The spin of five strongly repelling electrons on a six-site cluster with seven bonds

The six sites have one orbital each, and the seven bonds are 1–2–3–4–5, 1–6, 3–5 and 3–6. The Hamiltonian is H = −t Σ hᵢⱼ + U Σ nᵢ↑nᵢ↓, where hᵢⱼ = Σσ (c†ᵢσ cⱼσ + h.c.) hops along a bond. Here t = 1, so energies are in units of t.

This finite Hubbard model holds five electrons, and E(S) is its lowest energy with total spin S. Which spin does the ground state have at large U, and from which U on can that be proved?

Each U that suffices for the proof is rounded up, as are bounds marked ≤. Ratios come from the printed numbers.

The one-electron levels are −2.5035, −1.2644, 0, 0.5767, 1 and 2.1912. The fully polarized state fills the lowest five, for an energy of −2.1912 at any U. There is one hole, and the product of the matrix elements −t is negative around the loop through sites 3, 4 and 5, so Nagaoka's sign condition fails. Let T be the hopping, P project on states with no doubly occupied site, and Q = 1 − P. At U = ∞ only PTP is left.

S | multiplets in P | in Q | lowest of T | lowest of PTP
1/2 | 30 | 180 | −7.5358 | −2.3894
3/2 | 24 | 60 | −5.6947 | −2.5035
5/2 | 6 | 0 | −2.1912 | −2.1912

The quartet wins at U = ∞, and since that state feels no repulsion, its energy E* ≈ −2.5035 is an upper bound at every U. For another spin, let γ be the height of PTP above E*, and κ the depth of T below E*, so that Q(H − E*)Q ≥ U − κ. With B = QTP, the Schur complement shows that this spin lies above E* once U > κ + ‖B(PTP − E*)⁻¹B†‖, and more crudely once U > κ + ‖B‖²/γ. For S = 1/2 the crude value is about 5.0323 + 16.86/0.1141. Keeping all of QHQ gives the exact U at which the spin passes E*. Each value is rounded up and verified (0.04 s in all), and covers every larger U. S = 5/2 has no states in Q, and stays above E*.

S | κ | γ | ‖B‖² | U that suffices: crude | with the resolvent | with all of QHQ
1/2 | 5.0323 | 0.1141 | 16.86 | 153 | 134 | 128

So the ground state is a quartet for every U ≥ 128. The crude test asks for 1.20 times that, and the resolvent for 1.05 times. The quartet's own energy is lower at finite U, and an upper bound found at one U holds for all smaller U. Using it in place of E* extends the proof a step at a time.

from U | E(3/2) ≤ | first other spin to reach it | proved down to U
128 | −2.5687 | 1/2 | 80.7
80.7 | −2.6067 | 1/2 | 66.5
66.5 | −2.6285 | 1/2 | 60.4
60.4 | −2.6410 | 1/2 | 57.4

Together these prove S = 3/2 for all U ≥ 57.4, and one more step would gain under 3%. Uncertified values of E(S) − E*, for the spins that depend on U, are:

U | S = 1/2 | S = 3/2
5 | −2.150 | −1.308
10 | −1.210 | −0.759
20 | −0.589 | −0.404
50 | −0.174 | −0.166
100 | −0.031 | −0.083
200 | 0.042 | −0.042
500 | 0.085 | −0.017

Other electron numbers N < 6 go the same way.

N | E* | other S | κ | γ | ‖B‖² | U with the resolvent | with all of QHQ
2 | −3.9814 (S = 0) | 1 | −0.2135 | 0.2135 | 0.00 | 0 | 0
3 | −4.3408 (S = 1/2) | 3/2 | −0.5729 | 0.5729 | 0.00 | 0 | 0
4 | −3.8253 (S = 0) | 1 | 2.4461 | 0.0496 | 11.89 | 167 | 162
4 | the same | 2 | −0.6341 | 0.6341 | 0.00 | 0 | 0